# Selected configuration interaction with a rigorous bound on everything left out: 4 electrons in 6 orbitals of [NC···H···BeH]⁺ with H1 1.07 Å from C and 2.57 Å from Be

The reacting complex [NC···H···BeH]⁺, with H1 1.07 Å from C and 2.57 Å from Be, in a straight line. It lies along z. Bond lengths in Å: C–N 1.14. We keep 4 electrons in 6 localized RHF/6-31G orbitals, and freeze the other 14. Filled in the mean field: 1 = πy(C–N), 2 = σ(H1–C). Empty: 3 = σ*(H1–C), 4 = px(Be), 5 = py(Be), 6 = πy*(C–N). The exchange integrals (pq|pq) listed below are rounded up, to keep the repulsion positive.

H = Σ h_pq E_pq + ½ Σ (pq|rs) (E_pq E_rs − δ_qr E_ps), where E_pq = a†_p↑ a_q↑ + a†_p↓ a_q↓. It is defined by these rounded integrals, in millihartree, with h_pq = h_qp and (pq|rs) = (qp|rs) = (rs|pq). Any others are zero.
h11 = −1915, h22 = −2420, h33 = −1460, h44 = −783, h55 = −784, h66 = −1566, h15 = 12, h16 = −183, h23 = 161, h56 = −5
(11|11) = 520, (11|22) = 379, (11|33) = 381, (11|44) = 123, (11|55) = 123, (11|66) = 530, (22|22) = 687, (22|33) = 674, (22|44) = 172, (22|55) = 172, (22|66) = 408, (33|33) = 711, (33|44) = 181, (33|55) = 181, (33|66) = 409, (44|44) = 365, (44|55) = 326, (44|66) = 125, (55|55) = 365, (55|66) = 125, (66|66) = 561
(12|12) = 23, (13|13) = 15, (15|15) = 1, (16|16) = 163, (23|23) = 166, (26|26) = 35, (35|35) = 1, (36|36) = 24, (45|45) = 20, (56|56) = 1
(11|15) = −6, (11|16) = −30, (11|23) = −84, (11|56) = −1, (22|15) = −3, (22|16) = 120, (22|23) = −9, (22|56) = −1, (33|15) = −3, (33|16) = 118, (33|23) = 19, (33|56) = −2, (44|15) = 2, (44|16) = 16, (44|23) = 22, (44|56) = −1, (55|15) = 2, (55|16) = 16, (55|23) = 22, (55|56) = −1, (66|15) = −6, (66|16) = −36, (66|23) = −93, (66|56) = −1
(12|13) = −16, (12|26) = 27, (12|35) = 1, (12|36) = −20, (13|26) = −20, (13|36) = 18, (15|23) = 2, (16|23) = −35, (16|56) = −2, (23|56) = 2, (26|35) = 1, (26|36) = −25, (35|36) = −1

Proved bounds are rounded outwards, and the gaps between them come from the printed numbers. Means, estimates and other approximate numbers below are rounded one at a time, so a list of them can miss its exact total in the last digit, and one that shows as zero may just be small.

Let E be the lowest energy of 4 electrons with total spin 0. Diagonalizing H among a few configurations gives an upper bound, and second-order perturbation theory estimates what the others add. The aim is to turn that estimate into a lower bound, without using any matrix element between two of the others. Write n1 = E_11, T12 = E_12 + E_21 and so on.

## A cheap bound that depends only on the occupations

Let δn = n − (2, 2, 0, 0, 0, 0), and let X_pq be δn_p for p = q and T_pq for p < q. Let W = ½ Σ (pq|rs) X_pq X_rs, summed over p ≤ q and r ≤ s. Then H − W is a one-electron operator, which is h plus the mean field's Hartree potential, less its Hartree energy and the self-interaction ½ Σ (pr|rq) E_pq:
H − W = −6373 − 478 δn1 − 743.5 δn2 + 191.5 δn3 − 385.5 δn4 − 388 δn5 − 82 δn6 − 3 T15 + 7.5 T16 − 9.5 T23 − 7.5 T56
Completing the square on each T in W leaves a screened repulsion between the δn alone. Rounded, with its diagonal lowered until an exact Cholesky factorization shows that W − W′ is a sum of squares, it is
W′ = 218.5 δn1² + 292.5 δn2² + 299 δn3² + 177 δn4² + 177 δn5² + 232.5 δn6² + 395 δn1 δn2 + 410 δn1 δn3 + 148 δn1 δn4 + 148 δn1 δn5 + 442 δn1 δn6 + 571 δn2 δn3 + 163 δn2 δn4 + 163 δn2 δn5 + 430 δn2 δn6 + 167 δn3 δn4 + 167 δn3 δn5 + 445 δn3 δn6 + 316 δn4 δn5 + 152 δn4 δn6 + 152 δn5 δn6
Squaring a_p ± a_q and its adjoint shows that ±T_pq is at most n_p + n_q, at most 4 − n_p − n_q, and so at most 2. Bound each T in H − W by the first of these if the mean field puts fewer than two electrons in p and q, by the second if it puts more, and otherwise by 2. Then H ≥ M, where
M = −6413 − 478 δn1 − 743.5 δn2 + 191.5 δn3 − 385.5 δn4 − 395.5 δn5 − 89.5 δn6 + W′

From here on, write the occupations in a row, and measure energies from that of the mean-field determinant 220000, which is −5993. M is −420 there, so it is a poor bound by itself. But it is positive for most occupations, and only four of the 90 ways to occupy the orbitals with this spin have M ≤ 0:
220000: −420, 120100: −80, 120010: −90, 120001: −22.5

## Completing the square on the coupling

Let P project on some chosen occupations, with all their spin couplings, and Q on the rest. Take an energy L below the M of all the rest, and let D = Q (M − L) Q and C = Q H P. Then
H − L = (D + C)† D⁻¹ (D + C) + Q (H − M) Q + [P (H − L) P − C† D⁻¹ C].
The first two terms are nonnegative, so E ≥ L whenever the small matrix in brackets is. That matrix is second-order perturbation theory, with M in its denominators in place of the true energies. In each round below, the matrix in brackets was checked to be positive in exact arithmetic, and the upper bound, which is the lowest eigenvalue of PHP rounded up, was checked too. We stop if the two bounds differ by less than 1 millihartree plus 12% of the upper bound's size. Start with P as the occupations just listed.

## Round 1

P has four states. The upper bound is 0.0, and the highest L that works is −78.3. The lowest eigenvector x of the matrix in brackets has its main weights of about 1.00 on 220000.
For the main occupations outside P, the table shows the length v of the part of Hx that has them, the mean energy H̄ of that part, and how much it lowers the energy of x in perturbation theory and in the bound. The table has up to ten of them, those for which its last column is largest.

| occupations | v | H̄ | M | v²/(H̄ − L) | v²/(M − L) |
| --- | --- | --- | --- | --- | --- |
| 211000 | 0.2 | 1125 | 535.5 | 0.0 | 0.0 |
| 202000 | 166.0 | 1968 | 1532 | 13.5 | 17.1 |
| 200002 | 35.2 | 1906 | 1268 | 0.6 | 0.9 |
| 111010 | 3.8 | 1471 | 854.5 | 0.0 | 0.0 |
| 111001 | 60.8 | 1509 | 933 | 2.3 | 3.7 |
| 102001 | 0.8 | 2537 | 1929.5 | 0.0 | 0.0 |
| 022000 | 14.9 | 1995 | 1349 | 0.1 | 0.2 |
| 020020 | 1.0 | 1325 | 735 | 0.0 | 0.0 |
| 020002 | 163.0 | 831 | 393 | 29.2 | 56.4 |
| 011002 | 0.2 | 1957 | 1348.5 | 0.0 | 0.0 |

Summed over everything outside P, with unrounded values, the energy of x is lowered by about 45.8 in perturbation theory and by 78.3 in the bound.
In the table, the difference is largest for 020002, so move that into P.

## Round 2

P has five states. The upper bound is −30.8, and the highest L that works is −52.2. The lowest eigenvector x of the matrix in brackets has its main weights of about 0.97 on 220000 and 0.03 on 020002.

| occupations | v | H̄ | M | v²/(H̄ − L) | v²/(M − L) |
| --- | --- | --- | --- | --- | --- |
| 202000 | 163.2 | 1968 | 1532 | 13.2 | 16.8 |
| 200002 | 30.3 | 1906 | 1268 | 0.5 | 0.7 |
| 111010 | 4.0 | 1472 | 854.5 | 0.0 | 0.0 |
| 111001 | 56.8 | 1408 | 933 | 2.2 | 3.3 |
| 022000 | 10.3 | 1995 | 1349 | 0.1 | 0.1 |
| 020020 | 0.8 | 1325 | 735 | 0.0 | 0.0 |
| 020011 | 2.1 | 741 | 306.5 | 0.0 | 0.0 |
| 011011 | 0.8 | 1868 | 1251 | 0.0 | 0.0 |
| 011002 | 2.5 | 1957 | 1348.5 | 0.0 | 0.0 |
| 002002 | 30.3 | 2801 | 2345 | 0.3 | 0.4 |

Summed over everything outside P, with unrounded values, the energy of x is lowered by about 16.3 in perturbation theory and by 21.3 in the bound.
In the table, the difference is largest for 202000 and 111001, so move those into P.

## Round 3

P has eight states. The upper bound is −46.3, and the highest L that works is −48.1. The lowest eigenvector x of the matrix in brackets has its main weights of about 0.96 on 220000 and 0.03 on 020002.

Summed over everything outside P, with unrounded values, the energy of x is lowered by about 1.3 in perturbation theory and by 1.7 in the bound.
The two bounds are now close, so stop here.

## Result

So −6041.1 ≤ E ≤ −6039.3 is proved for this Hamiltonian. The window is 1.8 millihartree wide, against the 46.3 by which the upper bound lies below the mean-field determinant. Diagonalizing in floating point gives E ≈ −6040.6, which isn't part of the proof.

# The same method for 4 electrons in 6 orbitals of [NC···H···BeH]⁺ with H1 1.76 Å from C and 1.32 Å from Be

The reacting complex [NC···H···BeH]⁺, with H1 1.76 Å from C and 1.32 Å from Be, in a straight line. It lies along z. Bond lengths in Å: C–N 1.14. We keep 4 electrons in 6 localized RHF/6-31G orbitals, and freeze the other 14. Filled in the mean field: 1 = πy(C–N), 2 = σ(C–H1–Be). Empty: 3 = σ*(H1–C), 4 = px(Be), 5 = py(Be), 6 = πy*(C–N). The exchange integrals (pq|pq) listed below are rounded up, to keep the repulsion positive.

H = Σ h_pq E_pq + ½ Σ (pq|rs) (E_pq E_rs − δ_qr E_ps), where E_pq = a†_p↑ a_q↑ + a†_p↓ a_q↓. It is defined by these rounded integrals, in units of 5 millihartree, with h_pq = h_qp and (pq|rs) = (qp|rs) = (rs|pq). Any others are zero.
h11 = −373, h22 = −398, h33 = −348, h44 = −192, h55 = −192, h66 = −298, h15 = 2, h16 = −22, h23 = 22, h56 = −3
(11|11) = 107, (11|22) = 57, (11|33) = 77, (11|44) = 28, (11|55) = 28, (11|66) = 108, (22|22) = 104, (22|33) = 104, (22|44) = 54, (22|55) = 54, (22|66) = 60, (33|33) = 124, (33|44) = 45, (33|55) = 45, (33|66) = 81, (44|44) = 73, (44|55) = 65, (44|66) = 29, (55|55) = 73, (55|66) = 29, (66|66) = 112
(12|12) = 3, (13|13) = 4, (15|15) = 1, (16|16) = 34, (23|23) = 33, (24|24) = 3, (25|25) = 3, (26|26) = 4, (34|34) = 1, (35|35) = 1, (36|36) = 6, (45|45) = 4, (56|56) = 1
(11|15) = −2, (11|16) = −5, (11|23) = −18, (22|16) = 15, (22|23) = 12, (33|15) = −1, (33|16) = 21, (33|23) = −6, (44|15) = 1, (44|16) = 4, (44|23) = 11, (55|15) = 1, (55|16) = 4, (55|23) = 11, (66|15) = −2, (66|16) = −7, (66|23) = −20
(12|13) = −2, (12|26) = 2, (12|36) = −3, (13|26) = −3, (13|36) = 4, (15|23) = 1, (16|23) = −8, (16|56) = −1, (24|34) = 1, (25|26) = 1, (25|35) = 1, (26|36) = −4

Let E be the lowest energy of 4 electrons with total spin 0.

## A cheap bound that depends only on the occupations

Let δn = n − (2, 2, 0, 0, 0, 0), and let X_pq be δn_p for p = q and T_pq for p < q. Let W = ½ Σ (pq|rs) X_pq X_rs, summed over p ≤ q and r ≤ s. Then H − W is a one-electron operator, which is h plus the mean field's Hartree potential, less its Hartree energy and the self-interaction ½ Σ (pr|rq) E_pq:
H − W = −1191 − 119.5 δn1 − 151 δn2 − 70.5 δn3 − 68.5 δn4 − 69.5 δn5 − 40.5 δn6 − T15 + T16 + 9 T23 − 3.5 T56
Completing the square on each T in W leaves a screened repulsion between the δn alone. Rounded, with its diagonal lowered until an exact Cholesky factorization shows that W − W′ is a sum of squares, it is
W′ = 45 δn1² + 43.5 δn2² + 54 δn3² + 33 δn4² + 33 δn5² + 46 δn6² + 68 δn1 δn2 + 78 δn1 δn3 + 37 δn1 δn4 + 37 δn1 δn5 + 92 δn1 δn6 + 94 δn2 δn3 + 46 δn2 δn4 + 46 δn2 δn5 + 73 δn2 δn6 + 43 δn3 δn4 + 43 δn3 δn5 + 84 δn3 δn6 + 60 δn4 δn5 + 39 δn4 δn6 + 39 δn5 δn6
Squaring a_p ± a_q and its adjoint shows that ±T_pq is at most n_p + n_q, at most 4 − n_p − n_q, and so at most 2. Bound each T in H − W by the first of these if the mean field puts fewer than two electrons in p and q, by the second if it puts more, and otherwise by 2. Then H ≥ M, where
M = −1213 − 119.5 δn1 − 151 δn2 − 70.5 δn3 − 68.5 δn4 − 73 δn5 − 44 δn6 + W′

From here on, write the occupations in a row, and measure energies from that of the mean-field determinant 220000, which is −1109. M is −104 there, so it is a poor bound by itself. But it is positive for most occupations, and only six of the 90 ways to occupy the orbitals with this spin have M ≤ 0:
220000: −104, 211000: −20, 121000: −34, 120100: −12, 120010: −16.5, 120001: −29.5

## Completing the square on the coupling

In each round below, the matrix in brackets was checked to be positive in exact arithmetic, and the upper bound, which is the lowest eigenvalue of PHP rounded up, was checked too. Start with P as the occupations just listed.

## Round 1

P has six states. The upper bound is −0.01, and the highest L that works is −30.02. The lowest eigenvector x of the matrix in brackets has its main weights of about 0.99 on 220000.

| occupations | v | H̄ | M | v²/(H̄ − L) | v²/(M − L) |
| --- | --- | --- | --- | --- | --- |
| 202000 | 34.75 | 198.0 | 71 | 5.30 | 11.95 |
| 200200 | 2.89 | 271.0 | 183 | 0.03 | 0.04 |
| 200020 | 2.89 | 269.0 | 174 | 0.03 | 0.04 |
| 200011 | 1.40 | 247.0 | 135 | 0.01 | 0.01 |
| 200002 | 4.44 | 350.0 | 176 | 0.05 | 0.10 |
| 111010 | 2.24 | 191.5 | 54.5 | 0.02 | 0.06 |
| 111001 | 14.56 | 222.5 | 55.5 | 0.84 | 2.48 |
| 022000 | 3.70 | 195.0 | 78 | 0.06 | 0.13 |
| 020002 | 33.92 | 165.0 | 43 | 5.90 | 15.76 |
| 011002 | 2.26 | 288.0 | 129 | 0.02 | 0.03 |

Summed over everything outside P, with unrounded values, the energy of x is lowered by about 12.25 in perturbation theory and by 30.61 in the bound.
In the table, the difference is largest for 202000 and 020002, so move those into P.

## Round 2

P has eight states. The upper bound is −11.88, and the highest L that works is −14.42. The lowest eigenvector x of the matrix in brackets has its main weights of about 0.94 on 220000, 0.03 on 202000 and 0.03 on 020002.

| occupations | v | H̄ | M | v²/(H̄ − L) | v²/(M − L) |
| --- | --- | --- | --- | --- | --- |
| 200200 | 2.69 | 271.0 | 183 | 0.03 | 0.04 |
| 200020 | 2.69 | 269.0 | 174 | 0.03 | 0.04 |
| 200011 | 1.35 | 247.0 | 135 | 0.01 | 0.01 |
| 200002 | 2.64 | 350.0 | 176 | 0.02 | 0.04 |
| 111010 | 2.13 | 191.4 | 54.5 | 0.02 | 0.07 |
| 111001 | 10.89 | 191.6 | 55.5 | 0.58 | 1.70 |
| 102001 | 2.47 | 314.0 | 147.5 | 0.02 | 0.04 |
| 022000 | 2.08 | 195.0 | 78 | 0.02 | 0.05 |
| 020011 | 1.19 | 178.0 | 58 | 0.01 | 0.02 |
| 002002 | 11.52 | 365.0 | 222 | 0.35 | 0.56 |

Summed over everything outside P, with unrounded values, the energy of x is lowered by about 1.08 in perturbation theory and by 2.56 in the bound.
In the table, the difference is largest for 111001, so move that into P.

## Round 3

P has ten states. The upper bound is −12.51, and the highest L that works is −13.49. The lowest eigenvector x of the matrix in brackets has its main weights of about 0.93 on 220000, 0.03 on 202000 and 0.04 on 020002.

Summed over everything outside P, with unrounded values, the energy of x is lowered by about 0.60 in perturbation theory and by 1.03 in the bound.
The two bounds are now close, so stop here.

## Result

So −1122.49 ≤ E ≤ −1121.51 is proved for this Hamiltonian. The window is 0.98 wide (about 4.9 millihartree), against the 12.51 by which the upper bound lies below the mean-field determinant. Diagonalizing in floating point gives E ≈ −1122.08, which isn't part of the proof.

# The same method for 4 electrons in 6 orbitals of [NC···H···BeH]⁺ with H1 2.35 Å from C and 1.29 Å from Be

The reacting complex [NC···H···BeH]⁺, with H1 2.35 Å from C and 1.29 Å from Be, in a straight line. It lies along z. Bond lengths in Å: C–N 1.14. We keep 4 electrons in 6 localized RHF/6-31G orbitals, and freeze the other 14. Filled in the mean field: 1 = πy(C–N), 2 = σ(C–H1–Be). Empty: 3 = σ*(H1–C), 4 = px(Be), 5 = py(Be), 6 = πy*(C–N). The exchange integrals (pq|pq) listed below are rounded up, to keep the repulsion positive.

H = Σ h_pq E_pq + ½ Σ (pq|rs) (E_pq E_rs − δ_qr E_ps), where E_pq = a†_p↑ a_q↑ + a†_p↓ a_q↓. It is defined by these rounded integrals, in units of 5 millihartree, with h_pq = h_qp and (pq|rs) = (qp|rs) = (rs|pq). Any others are zero.
h11 = −360, h22 = −344, h33 = −323, h44 = −179, h55 = −179, h66 = −284, h15 = 1, h16 = −13, h23 = 19, h56 = −1
(11|11) = 108, (11|22) = 46, (11|33) = 81, (11|44) = 24, (11|55) = 24, (11|66) = 108, (22|22) = 96, (22|33) = 78, (22|44) = 56, (22|55) = 56, (22|66) = 48, (33|33) = 114, (33|44) = 38, (33|55) = 38, (33|66) = 85, (44|44) = 73, (44|55) = 65, (44|66) = 25, (55|55) = 73, (55|66) = 25, (66|66) = 112
(12|12) = 2, (13|13) = 4, (15|15) = 1, (16|16) = 34, (23|23) = 25, (24|24) = 4, (25|25) = 4, (26|26) = 2, (34|34) = 1, (35|35) = 1, (36|36) = 6, (45|45) = 4
(11|15) = −1, (11|16) = −6, (11|23) = −18, (22|16) = 10, (22|23) = 16, (33|16) = 20, (33|23) = −19, (44|16) = 3, (44|23) = 11, (55|16) = 3, (55|23) = 11, (66|15) = −1, (66|16) = −6, (66|23) = −19
(12|13) = −1, (12|26) = 1, (12|36) = −2, (13|26) = −2, (13|36) = 3, (16|23) = −8, (24|34) = 1, (25|35) = 1, (26|36) = −2

Let E be the lowest energy of 4 electrons with total spin 0.

## A cheap bound that depends only on the occupations

Let δn = n − (2, 2, 0, 0, 0, 0), and let X_pq be δn_p for p = q and T_pq for p < q. Let W = ½ Σ (pq|rs) X_pq X_rs, summed over p ≤ q and r ≤ s. Then H − W is a one-electron operator, which is h plus the mean field's Hartree potential, less its Hartree energy and the self-interaction ½ Σ (pr|rq) E_pq:
H − W = −1098 − 126.5 δn1 − 126.5 δn2 − 80.5 δn3 − 60 δn4 − 60.5 δn5 − 49 δn6 − 0.5 T15 − T16 + 17 T23 − T56
Completing the square on each T in W leaves a screened repulsion between the δn alone. Rounded, with its diagonal lowered until an exact Cholesky factorization shows that W − W′ is a sum of squares, it is
W′ = 44 δn1² + 38 δn2² + 45.5 δn3² + 32.5 δn4² + 32.5 δn5² + 45 δn6² + 63 δn1 δn2 + 73 δn1 δn3 + 34 δn1 δn4 + 34 δn1 δn5 + 89 δn1 δn6 + 83 δn2 δn3 + 46 δn2 δn4 + 46 δn2 δn5 + 66 δn2 δn6 + 43 δn3 δn4 + 43 δn3 δn5 + 76 δn3 δn6 + 59 δn4 δn5 + 36 δn4 δn6 + 36 δn5 δn6
Squaring a_p ± a_q and its adjoint shows that ±T_pq is at most n_p + n_q, at most 4 − n_p − n_q, and so at most 2. Bound each T in H − W by the first of these if the mean field puts fewer than two electrons in p and q, by the second if it puts more, and otherwise by 2. Then H ≥ M, where
M = −1135 − 126.5 δn1 − 126.5 δn2 − 80.5 δn3 − 60 δn4 − 61.5 δn5 − 50 δn6 + W′

From here on, write the occupations in a row, and measure energies from that of the mean-field determinant 220000, which is −1024. M is −111 there, so it is a poor bound by itself. But it is positive for most occupations, and only eleven of the 90 ways to occupy the orbitals with this spin have M ≤ 0:
220000: −111, 211000: −64.5, 210100: −20, 210010: −21.5, 210001: −17.5, 202000: −17, 121000: −48.5, 120100: −2, 120010: −3.5, 120001: −34.5, 112000: −4

## Completing the square on the coupling

In each round below, the matrix in brackets was checked to be positive in exact arithmetic, and the upper bound, which is the lowest eigenvalue of PHP rounded up, was checked too. Start with P as the occupations just listed.

## Round 1

P has eleven states. The upper bound is −3.58, and the highest L that works is −25.81. The lowest eigenvector x of the matrix in brackets has its main weights of about 0.98 on 220000.

| occupations | v | H̄ | M | v²/(H̄ − L) | v²/(M − L) |
| --- | --- | --- | --- | --- | --- |
| 200200 | 3.71 | 223.0 | 120 | 0.06 | 0.09 |
| 200020 | 3.71 | 221.0 | 117 | 0.06 | 0.10 |
| 200002 | 1.55 | 320.0 | 110 | 0.01 | 0.02 |
| 111001 | 13.97 | 203.2 | 12 | 0.85 | 5.16 |
| 102001 | 1.84 | 312.0 | 59.5 | 0.01 | 0.04 |
| 022000 | 3.57 | 162.0 | 47 | 0.07 | 0.18 |
| 020020 | 0.99 | 363.0 | 189 | 0.00 | 0.00 |
| 020002 | 33.63 | 164.0 | 42 | 5.96 | 16.68 |
| 011002 | 3.01 | 262.0 | 88.5 | 0.03 | 0.08 |
| 002002 | 3.96 | 364.0 | 136 | 0.04 | 0.10 |

Summed over everything outside P, with unrounded values, the energy of x is lowered by about 7.08 in perturbation theory and by 22.44 in the bound.
In the table, the difference is largest for 111001 and 020002, so move those into P.

## Round 2

P has 14 states. The upper bound is −10.68, and the highest L that works is −12.23. The lowest eigenvector x of the matrix in brackets has its main weights of about 0.93 on 220000, 0.02 on 202000 and 0.04 on 020002.

| occupations | v | H̄ | M | v²/(H̄ − L) | v²/(M − L) |
| --- | --- | --- | --- | --- | --- |
| 200200 | 3.60 | 223.0 | 120 | 0.06 | 0.10 |
| 200020 | 3.60 | 221.0 | 117 | 0.06 | 0.10 |
| 200002 | 1.15 | 320.0 | 110 | 0.00 | 0.01 |
| 102001 | 6.88 | 312.0 | 59.5 | 0.15 | 0.66 |
| 022000 | 2.49 | 162.0 | 47 | 0.04 | 0.10 |
| 020020 | 0.96 | 363.0 | 189 | 0.00 | 0.00 |
| 011002 | 1.04 | 262.0 | 88.5 | 0.00 | 0.01 |
| 002002 | 11.02 | 364.0 | 136 | 0.32 | 0.82 |
| 000202 | 0.76 | 383.0 | 269 | 0.00 | 0.00 |
| 000022 | 0.76 | 383.0 | 266 | 0.00 | 0.00 |

Summed over everything outside P, with unrounded values, the energy of x is lowered by about 0.63 in perturbation theory and by 1.81 in the bound.
In the table, the difference is largest for 102001 and 002002, so move those into P.

## Round 3

P has 16 states. The upper bound is −11.01, and the highest L that works is −11.46. The lowest eigenvector x of the matrix in brackets has its main weights of about 0.93 on 220000, 0.02 on 202000 and 0.03 on 020002.

Summed over everything outside P, with unrounded values, the energy of x is lowered by about 0.21 in perturbation theory and by 0.47 in the bound.
The two bounds are now close, so stop here.

## Result

So −1035.46 ≤ E ≤ −1035.01 is proved for this Hamiltonian. The window is 0.45 wide (about 2.3 millihartree), against the 11.01 by which the upper bound lies below the mean-field determinant. Diagonalizing in floating point gives E ≈ −1035.21, which isn't part of the proof.